Free energy of the spin-½ XXZ model on the trilayer square lattice with two types of bond at T = 5

The infinite trilayer square lattice has sites A, B and C in each cell (x,y). With a bare letter meaning cell 0, the bonds of type 1 are the translates of A–A(1,0), A–A(0,1), A–B, B–C, C–C(1,0) and C–C(0,1); those of type 2 are the translates of B–B(1,0) and B–B(0,1). Each site has Pauli matrices X, Y, Z, and H is the sum of −XᵢXⱼ − YᵢYⱼ − 2 ZᵢZⱼ over bonds of type 1 and −(1/4) XᵢXⱼ − (1/4) YᵢYⱼ − (1/2) ZᵢZⱼ over bonds of type 2. Bound f = −T ln tr e^(−H/T) per site.

Bounds are rounded outwards (lower ones down, upper ones up). Gaps and their scale Δ come from the printed numbers, and Δ is rounded up.

Cover the lattice with copies of a tile of N sites. The product of their Gibbs states gives Nf ≤ −T ln tr e^(−H_tile/T) + ⟨cut bonds⟩ (Gibbs–Bogoliubov). For a lower bound, put bonds related by H's symmetries in one class, and divide each coupling in the tile by the share of its class that the tiles keep. H is then the mean of that tiling's symmetric images, and as f is concave in H, Nf is at least the scaled tile's free energy.

The tile 1 = A, 2 = B, 3 = C has these levels, with Sᶻ = ΣZᵢ/2.
Sᶻ = ±1/2: on ↑↑↓, ↑↓↑, ↓↑↑, [0, −2, 0; −2, 4, −2; 0, −2, 0] gives 2 − 2√3, 0, 2 + 2√3
Sᶻ = ±3/2: −4
The trace is 2e^(4/5) + 2e^(0.293) + 2 + 2e^(−1.093) ≈ 9.802, and the cut bonds average zero, so f ≤ −3.8043. It lacks a class of bond, and so gives no lower bound.

These are the bounds from the tiles found to keep the most squared coupling, with times that leave out that search.
N | bonds kept | f ≥ | f ≤ | time
3 | 2 of 8 | – | −3.8043 | 0.01 s
6 | 7 of 16 | −5.6059 | −3.9837 | 0.03 s
9 | 12 of 24 | −5.3481 | −4.0415 | 0.1 s
12 | 20 of 32 | −5.1397 | −4.1766 | 4 s

Now order the sites by y, then x, then letter. Give each a shield, a few earlier sites, and let h be its bonds to earlier sites. By strong subadditivity, f is at least the mean over sites of ⟨h⟩ − T[S(site and shield) − S(shield)]. Each term alone is at least −T ln λmax(R), where R is e^(−h/T) traced over the site.
A has the earlier neighbours A(−1,0), A(0,−1), and R has eigenvalues 2.000, 2.256, 2.773 (×2). Its shield then grows by A(1,−1), B(−1,0), B(0,−1).
B has the earlier neighbours A, B(−1,0), B(0,−1), and R has eigenvalues 2.092 (×2), 2.216 (×2), 2.253 (×2), 2.430 (×2). Its shield then grows by C(−1,0), C(0,−1).
C has the earlier neighbours B, C(−1,0), C(0,−1), and R has eigenvalues 2.216 (×4), 2.621 (×2), 3.760 (×2). Its shield then grows by C(1,−1), C(2,−1).
So −(5/3) ln(2.773 × 2.430 × 3.760) gives f ≥ −5.39. The Markov entropy decomposition instead minimizes that mean over density matrices that agree wherever their images under H's symmetries overlap, with shields grown to k sites. Its gap to the best tiling's f ≤ −4.1766 is given relative to Δ = 1.37, the most that the best lower bound lets f lie below −T ln 2.
k | unknown averages | f ≥ | gap/Δ | time
2 | 28 | −5.2081 | 75% | 0.3 s
3 | 39 | −5.0148 | 61% | 0.3 s
4 | 153 | −4.8913 | 52% | 0.8 s
5 | 575 | −4.8342 | 48% | 3 s

These are some uncertified averages in the density matrices that attain those bounds, with a dash where none of them holds the sites.
average | k = 2 | k = 3 | k = 5
⟨XX⟩ on A, A(1,0) | 0.046 | 0.072 | 0.063
⟨ZZ⟩ on A, A(1,0) | 0.667 | 0.627 | 0.645
⟨XX⟩ on A, B | 0.041 | 0.065 | 0.054
⟨ZZ⟩ on A, B | 0.664 | 0.645 | 0.625
⟨XX⟩ on B, B(1,0) | 0.020 | 0.032 | 0.029
⟨ZZ⟩ on B, B(1,0) | 0.658 | 0.572 | 0.494
⟨ZZ⟩ on A, A(1,−1) | 0.962 | 0.637 | 0.624
⟨ZZ⟩ on A(−1,0), A(1,−1) | – | 0.900 | 0.668
⟨ZZ⟩ on A, B(−1,0) | 0.962 | 0.798 | 0.577

With translations as the only lattice symmetry, k = 4 gives −4.9822. For comparison, the high-temperature series −T ln 2 − (49/8)T⁻¹ + (193/48)T⁻² + (1665/256)T⁻³ is no bound. It is set beside the bounds on f here.
T | k = 4 ≥ | tiles ≤ | series
20 | −14.174 | −14.059 | −14.158
10 | −7.581 | −7.309 | −7.497
5 | −4.892 | −4.176 | −4.478
5/2 | −4.359 | −3.070 | −3.123
5/4 | −4.334 | −2.907 | 0.137